11 to 52 fermions held together by a power-law potential in two dimensions

N identical fermions move in the two-dimensional continuum at zero total momentum, with H = Σpᵢ²/2m + Σv(rᵢⱼ) over all pairs and v(r) = √r. Units are ħ = m = 1. They have four spin states. Bound the bottom E of the spectrum when these hold 3 + 3 + 3 + 2, 4 + 4 + 4 + 4, 10 + 10 + 10 + 10 or 13 + 13 + 13 + 13 particles.

Bounds are rounded outwards (lower ones down, upper ones up), with each boson energy in the summary rounded up. Gaps come from the printed numbers.

Pairs. At zero total momentum H is the sum over pairs of ap² + v with a = 2/N (Hall–Post), so an even pair is above that operator's lowest even level, and an odd pair above its lowest odd one. Even pairs outnumber odd ones by at most Σ(column − row) over the Young diagram whose columns are the spin populations.
Stars. H is also half the sum, over each choice of a central particle, of the others moving independently around it in ap² + v with a = 1/(N − 1) (Lévy-Leblond). They must fill its levels by Pauli's rule. Let Fₙ be the sum of the lowest n states; labels such as 1p count the levels within a partial wave. A spin state with n particles then contributes [(N − n)Fₙ + nFₙ₋₁]/2.
Upper bounds come from determinants of oscillator orbitals, the lowest being exp(−r²/2s), filled in the order x, y, xx, xy, …. With Q quanta, their internal kinetic energy is (Q + (N − 1))/2s, and their potential energy is a sum of Talmi integrals Iₖ, the means of v in the densities r²ᵏ exp(−r²/2s). As v is concave in r², any tangent α + λr² lies above it, and that solvable problem bounds E from the same side (envelope theory).

N = 3 + 3 + 3 + 2. At a = 2/11 the even and odd levels are at least 1.077 and 1.483. The diagram gives 5, so at least 25 of the 55 pairs are odd, and E ≥ 30 × 1.077 + 25 × 1.483 ≥ 69.38. At a = 1/10 the lowest states are at or above 0.956 (1s) and 1.316 (1p ×2), so E ≥ 12 F₃ + 9 F₂ + F₁ = 12 × 3.588 + 9 × 2.272 + 1 × 0.956 ≥ 64.46. The determinant has Q = 7 and ⟨H⟩ = 8.5/s + (51/2)I₀ + (41/2)I₁ + 9I₂. At s = 0.569, I₀, I₁, … ≈ 0.93617, 1.1702, 1.3165, so ⟨H⟩ ≈ 14.94 + 59.71 and E ≤ 74.65. The tangent at r = 1.35 has α ≈ 0.8714 and λ ≈ 0.1594, so E ≤ 55α + 17√(22λ) ≤ 79.77.

N = 4 + 4 + 4 + 4. At a = 1/8 the even and odd levels are at least 1.000 and 1.376. The diagram gives 0, so at least 60 of the 120 pairs are odd, and E ≥ 60 × 1.000 + 60 × 1.376 ≥ 142.5. At a = 1/15 the lowest states are at or above 0.881 (1s), 1.213 (1p ×2) and 1.386 (2s), so E ≥ 24 F₄ + 8 F₃ = 24 × 4.693 + 8 × 3.307 ≥ 139.0. The determinant has Q = 16 and ⟨H⟩ = 15.5/s + (1467/32)I₀ + (365/8)I₁ + (209/16)I₂ + (45/8)I₃ + (315/32)I₄. At s = 0.475, I₀, I₁, … ≈ 0.89485, 1.1186, 1.2584, 1.3633, 1.4485, so ⟨H⟩ ≈ 32.63 + 130.42 and E ≤ 163.1. The tangent at r = 1.35 has α ≈ 0.8714 and λ ≈ 0.1594, so E ≤ 120α + 31√(32λ) ≤ 174.6.

N = 10 + 10 + 10 + 10. At a = 1/20 the even and odd levels are at least 0.832 and 1.145. The diagram gives −120, so at least 450 of the 780 pairs are odd, and E ≥ 330 × 0.832 + 450 × 1.145 ≥ 789.8. At a = 1/39 the lowest states are at or above 0.728 (1s), 1.002 (1p ×2), 1.145 (2s), 1.196 (1d ×2), 1.301 (2p ×2) and 1.351 (1f ×2), so E ≥ 60 F₁₀ + 20 F₉ = 60 × 11.573 + 20 × 10.222 ≥ 898.8. The determinant has Q = 80 and ⟨H⟩ ≈ 59.5/s + 1129.3 s^(1/4). At s = 0.288, ⟨H⟩ ≈ 206.6 + 827.3 and E ≤ 1033.9. The tangent at r = 1.28 has α ≈ 0.8485 and λ ≈ 0.1726, so E ≤ 780α + 119√(80λ) ≤ 1104.1.

N = 13 + 13 + 13 + 13. At a = 1/26 the even and odd levels are at least 0.790 and 1.087. The diagram gives −234, so at least 780 of the 1326 pairs are odd, and E ≥ 546 × 0.790 + 780 × 1.087 ≥ 1279. At a = 1/51 the lowest states are at or above 0.690 (1s), 0.950 (1p ×2), 1.085 (2s), 1.133 (1d ×2), 1.233 (2p ×2), 1.280 (1f ×2), 1.333 (3s) and 1.362 (2d ×2), so E ≥ 78 F₁₃ + 26 F₁₂ = 78 × 15.024 + 26 × 13.662 ≥ 1527. The determinant has Q = 128 and ⟨H⟩ ≈ 89.5/s + 1986 s^(1/4). At s = 0.254, ⟨H⟩ ≈ 352.4 + 1409.9 and E ≤ 1763. The tangent at r = 1.29 has α ≈ 0.8518 and λ ≈ 0.1706, so E ≤ 1326α + 179√(104λ) ≤ 1884.

Summary. The first bound puts every pair in the even level. The gap is between the best lower bound and the upper one, relative to the trial state's kinetic energy.
N | no Pauli rule | parity | stars | upper bound | gap
3 + 3 + 3 + 2 | 59.23 | 69.38 | 64.46 | 74.65 | 35% (parity)
4 + 4 + 4 + 4 | 120.0 | 142.5 | 139.0 | 163.1 | 63% (parity)
10 + 10 + 10 + 10 | 648.9 | 789.8 | 898.8 | 1033.9 | 65% (stars)
13 + 13 + 13 + 13 | 1047 | 1279 | 1527 | 1763 | 67% (stars)
Subtracting the energy of a Gaussian state of as many bosons proves that antisymmetry costs at least 69.38 − 59.64 = 9.74 for N = 11, 142.5 − 120.8 = 21.7 for N = 16, 898.8 − 653.3 = 245.5 for N = 40 and 1527 − 1054 = 473 for N = 52.